Density-matrix bounds for CH₃SiH₂⁻ as the Si–C bond stretches, (8e, 8o)

The model geometry is Cs, with these bond lengths in Å: Si–C 1.99; C–H1 1.10; C–H2, C–H3 1.10; Si–H4, Si–H5 1.56. Angles: H1–C–Si 115°, H2–C–Si 110°, H4–Si–C 96°. Dihedrals: H1–C–Si–H4 47°, H2–C–Si–H4 168°, H3–C–Si–H4 −74°. From there Si–C is set to r = 1.7, 1.99, 2.4, 2.9, 3.4, 4 and 5 Å, the pieces moving rigidly. At each point H is the Coulomb Hamiltonian of 8 electrons in the 8 natural orbitals of a ¹A′ CASSCF/cc-pVDZ solution, with 9 inner orbitals (7 a′, 2 a″) kept full. This finite model is defined by its integrals in double precision, and its lower bounds say nothing about the continuum.

Orbitals at 1.99 Å (Cs labels; main atomic weights):
1 (a′): σ(Si–C, C–H); C 2s 50%, H2/H3 1s 28%
2 (a″): σ(C–H2, C–H3); C 2p 53%, H2/H3 1s 47%
3 (a′): σ(C–H1); C 2p 53%, H1 1s 33%
4 (a′): σ(Si–C); C 2p 59%, Si 3p 25%
5 (a′): σ*(Si–C); Si 3p 35%, C 2p 26%, non-valence 20%
6 (a″): σ*(C–H2, C–H3); H2/H3 1s 47%, C 2p 39%, non-valence 13%
7 (a′): σ*(C–H1); C 2p 38%, H1 1s 32%, non-valence 13%
8 (a′): σ*(C–H); C 2s 40%, H2/H3 1s 31%

E(r) is H's lowest singlet eigenvalue, in millihartree (mEh) from −329.661 hartree. The correlation energy will mean its depth below the restricted Hartree–Fock solution of H that is reached from Φ, the closed-shell determinant of these orbitals with most weight in that state. How do the lower bounds hold up along this path, and do MP2 or coupled cluster fall below them?

Energy bounds are rounded outwards (lower ones down, upper ones up), and MP2, CCSD and CCSD(T) energies towards E. The bounds' gaps, and the percentages that follow, come from the printed numbers.

⟨H⟩ is linear in the one- and two-electron density matrices (the moments), so its minimum under conditions that every state obeys is a lower bound, here certified in interval arithmetic. The minimizing moments are called the optimum. With annihilators a, occupations n = a†a and their total N, ⟨B†B⟩ ≥ 0 for any linear combination B of monomials aa (D), a†a† (Q) or a†a (G). For aaa (T1) or a†aa (T2), the three-electron terms cancel in ⟨B†B + BB†⟩ ≥ 0. The moments are spin-invariant, and obey the sum rules ⟨X(N − 8)⟩ = ⟨XS_z⟩ = 0 for X = 1 or a†a.

Full CI gives the trial state Ψ (¹A′), which is numerically exact, so the gaps below are the lower bounds' own slack.
r | natural occupations | weight of Φ | correlation energy | E ≤
1.7 Å | 1.99 1.98 1.98 1.98 0.02 0.02 0.02 0.02 | 0.96 | 81.2 | −48.115
1.99 Å | 1.98 1.98 1.98 1.98 0.02 0.02 0.02 0.02 | 0.96 | 85.4 | −85.052
2.4 Å | 1.98 1.98 1.98 1.96 0.04 0.02 0.02 0.02 | 0.95 | 92.1 | −68.694
2.9 Å | 1.98 1.97 1.97 1.92 0.08 0.02 0.02 0.02 | 0.93 | 100 | −33.178
3.4 Å | 1.98 1.97 1.97 1.86 0.14 0.02 0.02 0.02 | 0.90 | 108 | −4.968
4 Å | 1.98 1.97 1.97 1.68 0.32 0.02 0.02 0.02 | 0.81 | 123 | 16.710
5 Å | 1.98 1.98 1.98 1.25 0.75 0.02 0.02 0.02 | 0.60 | 155 | 28.952

Lower bounds, with each gap as a share of the correlation energy:
r | DQ | DQG | DQG+T1 | DQG+T1+T2
1.7 Å | −490 (544%) | −57.74 (12%) | −50.51 (2.9%) | −48.335 (0.27%)
1.99 Å | −555 (550%) | −95.81 (13%) | −87.73 (3.1%) | −85.325 (0.32%)
2.4 Å | −566 (540%) | −81.07 (13%) | −71.90 (3.5%) | −69.047 (0.38%)
2.9 Å | −542 (509%) | −47.04 (14%) | −36.95 (3.8%) | −33.584 (0.41%)
3.4 Å | −508 (466%) | −19.79 (14%) | −9.12 (3.8%) | −5.377 (0.38%)
4 Å | −473 (398%) | 0.92 (13%) | 12.58 (3.4%) | 16.325 (0.31%)
5 Å | −446 (306%) | 12.55 (11%) | 25.20 (2.4%) | 28.635 (0.20%)
mean seconds | 0.1 | 0.2 | 0.5 | 4.1

Next is the DQG optimum, uncertified. An eigenvalue is the least value of a condition's mean square over B with coefficients of norm 1 (– if above −10⁻⁵).
r | DQG gap | largest difference from Ψ's occupations | T1 eigenvalue | T2 eigenvalue | gap closed by T1
1.7 Å | 9.625 | 0.0050 | −0.0064 | −0.011 | 75%
1.99 Å | 10.758 | 0.0062 | −0.0079 | −0.013 | 75%
2.4 Å | 12.376 | 0.0064 | −0.0091 | −0.014 | 74%
2.9 Å | 13.862 | 0.0066 | −0.0098 | −0.015 | 73%
3.4 Å | 14.822 | 0.0069 | −0.010 | −0.015 | 72%
4 Å | 15.79 | 0.0075 | −0.010 | −0.017 | 74%
5 Å | 16.402 | 0.0076 | −0.010 | −0.017 | 77%

At 1.99 Å, Ψ has the leading weights |22220000⟩ 0.957, |22202000⟩ 0.0052, |11220101⟩ 0.0041 (digits are occupations of that point's natural orbitals, in order). The DQG optimum violates T1, for example on orbitals 1 [σ(Si–C, C–H)], 2 [σ(C–H2, C–H3)], 6 [σ*(C–H2, C–H3)], 7 [σ*(C–H1)] and 8 [σ*(C–H)]. Take B₁ = a₈↓a₇↑a₂↑ and B₂ = a₇↑a₆↑a₁↓ (braces are anticommutators).
rounded mean of | Ψ | DQG
{B₁†, B₁} = n₂↑n₇↑n₈↓ + (1−n₂↑)(1−n₇↑)(1−n₈↓) = 1 − n₂↑ − n₇↑ − n₈↓ + n₂↑n₇↑ + n₂↑n₈↓ + n₇↑n₈↓ | 0.0103 | 0.0098
{B₂†, B₂} = n₁↓n₆↑n₇↑ + (1−n₁↓)(1−n₆↑)(1−n₇↑) | 0.0051 | −0.0004
{B₁†, B₂} = −[n₇↑ + (1−n₇↑)]a†₂↑a†₈↓a₆↑a₁↓ = −a†₂↑a†₈↓a₆↑a₁↓ | −0.0034 | −0.0035
The last column's −0.0004 for B₂ is already impossible, and the cross term makes it worse. For B = B₁ + 2B₂, ⟨B†B + BB†⟩ = 0.0098 − 4×0.0004 − 4×0.0035 = −0.0058, against 0.0171 in Ψ. Alone, this 2×2 block gives E ≥ −95.79, closing 0.2% of the gap.

That optimum also violates T2, for example on orbitals 1 [σ(Si–C, C–H)], 3 [σ(C–H1)], 6 [σ*(C–H2, C–H3)], 7 [σ*(C–H1)] and 8 [σ*(C–H)]. Take B₁ = a†₇↓a₈↓a₆↑ and B₂ = a†₃↓a₆↑a₁↓.
rounded mean of | Ψ | DQG
{B₁†, B₁} = n₆↑(1−n₇↓)n₈↓ + (1−n₆↑)n₇↓(1−n₈↓) = n₇↓ − n₆↑n₇↓ + n₆↑n₈↓ − n₇↓n₈↓ | 0.0116 | 0.0113
{B₂†, B₂} = n₁↓(1−n₃↓)n₆↑ + (1−n₁↓)n₃↓(1−n₆↑) | 0.0077 | 0.0017
{B₁†, B₂} = −[n₆↑ + (1−n₆↑)]a†₃↓a†₈↓a₇↓a₁↓ = −a†₃↓a†₈↓a₇↓a₁↓ | 0.0065 | 0.0062
In the last column the cross term's size exceeds the Cauchy–Schwarz limit √(0.0113×0.0017) = 0.0044. For B = B₁ − 2B₂, ⟨B†B + BB†⟩ = 0.0113 + 4×0.0017 − 4×0.0062 = −0.0067, against 0.0164 in Ψ. Alone, this 2×2 block gives E ≥ −95.79, closing 0.2% of the gap.

At 5 Å, where the DQG gap is largest in mEh, Ψ has the leading weights |22220000⟩ 0.603, |22202000⟩ 0.362, |22020200⟩ 0.0028. The DQG optimum violates T1, for example on orbitals 3 [σ(C–H1)], 6 [σ*(C–H1)] and 8 [σ*(C–H)]. Take B₁ = a₈↓a₈↑a₆↑ and B₂ = a₆↑a₃↓a₃↑.
rounded mean of | Ψ | DQG
{B₁†, B₁} = n₆↑n₈↑n₈↓ + (1−n₆↑)(1−n₈↑)(1−n₈↓) = 1 − n₆↑ − n₈↑ − n₈↓ + n₆↑n₈↑ + n₆↑n₈↓ + n₈↑n₈↓ | 0.9754 | 0.9820
{B₂†, B₂} = n₃↑n₃↓n₆↑ + (1−n₃↑)(1−n₃↓)(1−n₆↑) | 0.0024 | −0.0004
{B₁†, B₂} = [n₆↑ + (1−n₆↑)]a†₈↑a†₈↓a₃↓a₃↑ = a†₈↑a†₈↓a₃↓a₃↑ | −0.0303 | −0.0397
The last column's −0.0004 for B₂ is already impossible, and the cross term makes it worse. For B = B₁ + 15B₂, ⟨B†B + BB†⟩ = 0.9820 − 225×0.0004 − 30×0.0397 = −0.2990, against 0.6064 in Ψ. Alone, this 2×2 block gives E ≥ 12.61, closing 0.4% of the gap.

That optimum also violates T2, for example on orbitals 1 [σ(C–H)], 2 [σ(C–H2, C–H3)] and 3 [σ(C–H1)]. For B = a†₁↓a₃↑a₂↑, {B†, B} = (1−n₁↓)n₂↑n₃↑ + n₁↓(1−n₂↑)(1−n₃↑) = n₁↓ − n₁↓n₂↑ − n₁↓n₃↑ + n₂↑n₃↑ has the mean 0.0036 in Ψ, but −0.0014 in that optimum. Alone, this inequality gains next to nothing.

MP2, CCSD (iterated from the CISD amplitudes) and CCSD(T) are floating-point values for the same H, on the restricted Hartree–Fock solution that Φ relaxes to. A value below a lower bound is marked with the first rung that shows it. Unmarked values lie above E.
r | HOMO–LUMO gap (hartree) | MP2 | CCSD | CCSD(T)
1.7 Å | 1.11 | −35.3 | −47.64 | −47.918
1.99 Å | 1.00 | −71.4 | −84.47 | −84.82
2.4 Å | 0.76 | −53.5 | −67.97 | −68.38
2.9 Å | 0.55 | −15.4 | −32.31 | −32.74
3.4 Å | 0.41 | 16.6 | −3.81 | −4.45
4 Å | 0.27 | 49.2 | 18.9 | 16.10 < DQG+T1+T2
5 Å | 0.15 | 87.7 | 32.6 | −4.1 < DQG
CCSD(T) is below this H's exact energy at 4 Å and 5 Å, at 5 Å by at least 28.635 − (−4.1) = 32.735 mEh (21% of the correlation energy).

One point's lower bound and another's upper bound enclose E(5 Å) − E(1.99 Å), which the trial energies put at 114.004.
conditions | at least | at most | width over that
DQG | 12.55 − (−85.052) = 97.602 | 28.952 − (−95.81) = 124.762 | 24%
DQG+T1 | 25.20 − (−85.052) = 110.252 | 28.952 − (−87.73) = 116.682 | 5.6%
DQG+T1+T2 | 28.635 − (−85.052) = 113.687 | 28.952 − (−85.325) = 114.277 | 0.52%
DQG proves that 1.99 Å is the lowest of these points in this orbital space, whereas DQ cannot rule out 1.7 Å, 2.4 Å, 2.9 Å, 3.4 Å, 4 Å or 5 Å.